Bounding H² instead of H: the Majorana–Hubbard model on a graph of six sites and seven bonds

The γᵢ are Hermitian, with γᵢγⱼ + γⱼγᵢ = 2δᵢⱼ, and act on 8 states, of both fermion parities. A string is a Hermitian product such as iγ₁γ₂, and squares to 1. Enclose the lowest eigenvalue E₀ of
  (a) H = −iγ₁γ₂ + iγ₁γ₃ + iγ₂γ₃ + iγ₃γ₄ + iγ₃γ₅ + iγ₃γ₆ − iγ₅γ₆ − γ₂γ₃γ₅γ₆
  (b) H = 3iγ₁γ₂ + 3iγ₁γ₃ + 3iγ₂γ₃ + 3iγ₃γ₄ + 3iγ₃γ₅ + 3iγ₃γ₆ + 3iγ₅γ₆ + 2γ₃γ₄γ₅γ₆

Bounds are rounded outwards (lower ones down, upper ones up). Percentages come from the rounded numbers as printed.

(a) A sum Σ aP of mutually anticommuting strings squares to Σ a², so it is at least −√(Σ a²). Splitting the terms into such groups,
  −iγ₁γ₂ − γ₂γ₃γ₅γ₆ ≥ −√(1 + 1) = −√2
  iγ₁γ₃ + iγ₂γ₃ + iγ₃γ₄ + iγ₃γ₅ + iγ₃γ₆ ≥ −√(1 + 1 + 1 + 1 + 1) = −√5
  −iγ₅γ₆ ≥ −1
and E₀ ≥ −1 − √2 − √5 ≥ −4.6503.

In H², only commuting pairs leave cross terms:
  2(−iγ₁γ₂)(iγ₃γ₄) = 2γ₁γ₂γ₃γ₄
  2(−iγ₁γ₂)(iγ₃γ₅) = 2γ₁γ₂γ₃γ₅
  2(−iγ₁γ₂)(iγ₃γ₆) = 2γ₁γ₂γ₃γ₆
  2(−iγ₁γ₂)(−iγ₅γ₆) = −2γ₁γ₂γ₅γ₆
  2(iγ₁γ₃)(−iγ₅γ₆) = 2γ₁γ₃γ₅γ₆
  2(iγ₂γ₃)(−iγ₅γ₆) = 2γ₂γ₃γ₅γ₆
  2(iγ₂γ₃)(−γ₂γ₃γ₅γ₆) = 2iγ₅γ₆
  2(iγ₃γ₄)(−iγ₅γ₆) = 2γ₃γ₄γ₅γ₆
  2(iγ₃γ₅)(−γ₂γ₃γ₅γ₆) = 2iγ₂γ₆
  2(iγ₃γ₆)(−γ₂γ₃γ₅γ₆) = −2iγ₂γ₅
  2(−iγ₅γ₆)(−γ₂γ₃γ₅γ₆) = −2iγ₂γ₃
So H² = 8 − 2iγ₂γ₃ + 2γ₁γ₂γ₃γ₄ + 2γ₁γ₂γ₃γ₅ + 2γ₁γ₂γ₃γ₆ − 2γ₁γ₂γ₅γ₆ + 2γ₁γ₃γ₅γ₆ − 2iγ₂γ₅ + 2iγ₂γ₆ + 2γ₂γ₃γ₅γ₆ + 2iγ₅γ₆ + 2γ₃γ₄γ₅γ₆.

Grouping again,
  −2iγ₂γ₃ − 2iγ₂γ₅ + 2iγ₂γ₆ + 2γ₁γ₃γ₅γ₆ + 2γ₃γ₄γ₅γ₆ ≤ √(4 + 4 + 4 + 4 + 4) = 2√5
  2γ₁γ₂γ₃γ₅ + 2γ₁γ₂γ₃γ₆ − 2γ₁γ₂γ₅γ₆ + 2γ₂γ₃γ₅γ₆ ≤ √(4 + 4 + 4 + 4) = 4
  2γ₁γ₂γ₃γ₄ + 2iγ₅γ₆ ≤ 4 (term by term)
Thus H² ≤ 16 + 2√5 and E₀ ≥ −4.5247.

For an upper bound, start from the state with iγ₁γ₂ = iγ₅γ₆ = 1, iγ₃γ₄ = −1. With c = cos θ and s = sin θ, U = exp(iθG/2) has U†PU = cP + i·sPG if P anticommutes with G. Apply U in turn for
  G = iγ₁γ₃, c₁ = 21/29, s₁ = 20/29
  G = iγ₃γ₅, c₂ = 12/13, s₂ = 5/13
  G = iγ₃γ₆, c₃ = 12/13, s₃ = −5/13
  G = iγ₁γ₄, c₄ = 12/13, s₄ = 5/13
Only products of the fixed strings have nonzero means in the starting state, so ⟨iγ₁γ₂⟩ = c₁c₄ = 252/377, ⟨iγ₁γ₃⟩ = −c₁c₂c₃s₄ = −15120/63713, ⟨iγ₂γ₃⟩ = −s₁c₂c₃ = −2880/4901, ⟨iγ₃γ₄⟩ = −c₁c₂c₃c₄ = −36288/63713, ⟨iγ₃γ₅⟩ = c₂s₃ = −60/169, ⟨iγ₃γ₆⟩ = −s₂ = −5/13, ⟨iγ₅γ₆⟩ = c₂c₃ = 144/169, ⟨γ₂γ₃γ₅γ₆⟩ = s₁ = 20/29. This gives ⟨H⟩ = −252/377 − 15120/63713 − 2880/4901 − 36288/63713 − 60/169 − 5/13 − 144/169 − 20/29 ≤ −4.3443.

Hence −4.5247 ≤ E₀ ≤ −4.3443, a gap of 4.2% of the trial energy's depth below the spectrum's mean (at 0). Numerically (uncertified) E₀ ≈ −4.3631, so the lower bound has 90% of the slack.

(b) Grouping the terms,
  3iγ₁γ₃ + 3iγ₂γ₃ + 3iγ₃γ₄ + 3iγ₃γ₅ + 3iγ₃γ₆ ≥ −√(9 + 9 + 9 + 9 + 9) = −3√5
  3iγ₁γ₂ + 3iγ₅γ₆ + 2γ₃γ₄γ₅γ₆ ≥ −8 (term by term)
and E₀ ≥ −8 − 3√5 ≥ −14.7083.

The cross terms are
  2(3iγ₁γ₂)(3iγ₃γ₄) = −18γ₁γ₂γ₃γ₄
  2(3iγ₁γ₂)(3iγ₃γ₅) = −18γ₁γ₂γ₃γ₅
  2(3iγ₁γ₂)(3iγ₃γ₆) = −18γ₁γ₂γ₃γ₆
  2(3iγ₁γ₂)(3iγ₅γ₆) = −18γ₁γ₂γ₅γ₆
  2(3iγ₁γ₂)(2γ₃γ₄γ₅γ₆) = 12iγ₁γ₂γ₃γ₄γ₅γ₆
  2(3iγ₁γ₃)(3iγ₅γ₆) = −18γ₁γ₃γ₅γ₆
  2(3iγ₂γ₃)(3iγ₅γ₆) = −18γ₂γ₃γ₅γ₆
  2(3iγ₃γ₄)(3iγ₅γ₆) = −18γ₃γ₄γ₅γ₆
  2(3iγ₃γ₄)(2γ₃γ₄γ₅γ₆) = −12iγ₅γ₆
  2(3iγ₃γ₅)(2γ₃γ₄γ₅γ₆) = 12iγ₄γ₆
  2(3iγ₃γ₆)(2γ₃γ₄γ₅γ₆) = −12iγ₄γ₅
  2(3iγ₅γ₆)(2γ₃γ₄γ₅γ₆) = −12iγ₃γ₄
So H² = 67 − 18γ₁γ₂γ₃γ₄ − 18γ₁γ₂γ₃γ₅ − 18γ₁γ₂γ₃γ₆ − 18γ₁γ₂γ₅γ₆ + 12iγ₁γ₂γ₃γ₄γ₅γ₆ − 18γ₁γ₃γ₅γ₆ − 18γ₂γ₃γ₅γ₆ − 12iγ₄γ₅ + 12iγ₄γ₆ − 18γ₃γ₄γ₅γ₆ − 12iγ₅γ₆ − 12iγ₃γ₄.

Grouping again,
  −18γ₁γ₂γ₃γ₄ − 12iγ₄γ₅ + 12iγ₄γ₆ ≤ √(324 + 144 + 144) = 6√17
  −18γ₁γ₂γ₃γ₅ − 18γ₁γ₂γ₃γ₆ − 18γ₁γ₂γ₅γ₆ − 18γ₁γ₃γ₅γ₆ − 18γ₂γ₃γ₅γ₆ ≤ √(324 + 324 + 324 + 324 + 324) = 18√5
  −12iγ₃γ₄ − 12iγ₅γ₆ − 18γ₃γ₄γ₅γ₆ + 12iγ₁γ₂γ₃γ₄γ₅γ₆ ≤ 54 (term by term)
Thus H² ≤ 121 + 18√5 + 6√17 and E₀ ≥ −13.6378.

For an upper bound, start from the state with iγ₁γ₂ = iγ₃γ₅ = −1, iγ₄γ₆ = 1. Apply U in turn for
  G = iγ₄γ₅, c₁ = 3/5, s₁ = −4/5
  G = iγ₅γ₆, c₂ = 21/29, s₂ = 20/29
  G = iγ₂γ₃, c₃ = 24/25, s₃ = 7/25
  G = γ₂γ₄γ₅γ₆, c₄ = 24/25, s₄ = 7/25
Then ⟨iγ₁γ₂⟩ = ⟨γ₃γ₄γ₅γ₆⟩ = −c₃c₄ = −576/625, ⟨iγ₁γ₃⟩ = −s₃ = −7/25, ⟨iγ₂γ₃⟩ = −c₃s₄ = −168/625, ⟨iγ₃γ₄⟩ = s₁c₃c₄ = −2304/3125, ⟨iγ₃γ₅⟩ = −c₁c₂c₃c₄ = −36288/90625, ⟨iγ₃γ₆⟩ = −c₁s₂c₃c₄ = −6912/18125, ⟨iγ₅γ₆⟩ = s₁ = −4/5. This gives ⟨H⟩ = 3·(−576/625) + 3·(−7/25) + 3·(−168/625) + 3·(−2304/3125) + 3·(−36288/90625) + 3·(−6912/18125) + 3·(−4/5) + 2·(−576/625) ≤ −13.2115.

Hence −13.6378 ≤ E₀ ≤ −13.2115, a gap of 3.2% of the trial energy's depth below the spectrum's mean (at 0). Numerically E₀ ≈ −13.2537, so the lower bound has 90% of the slack.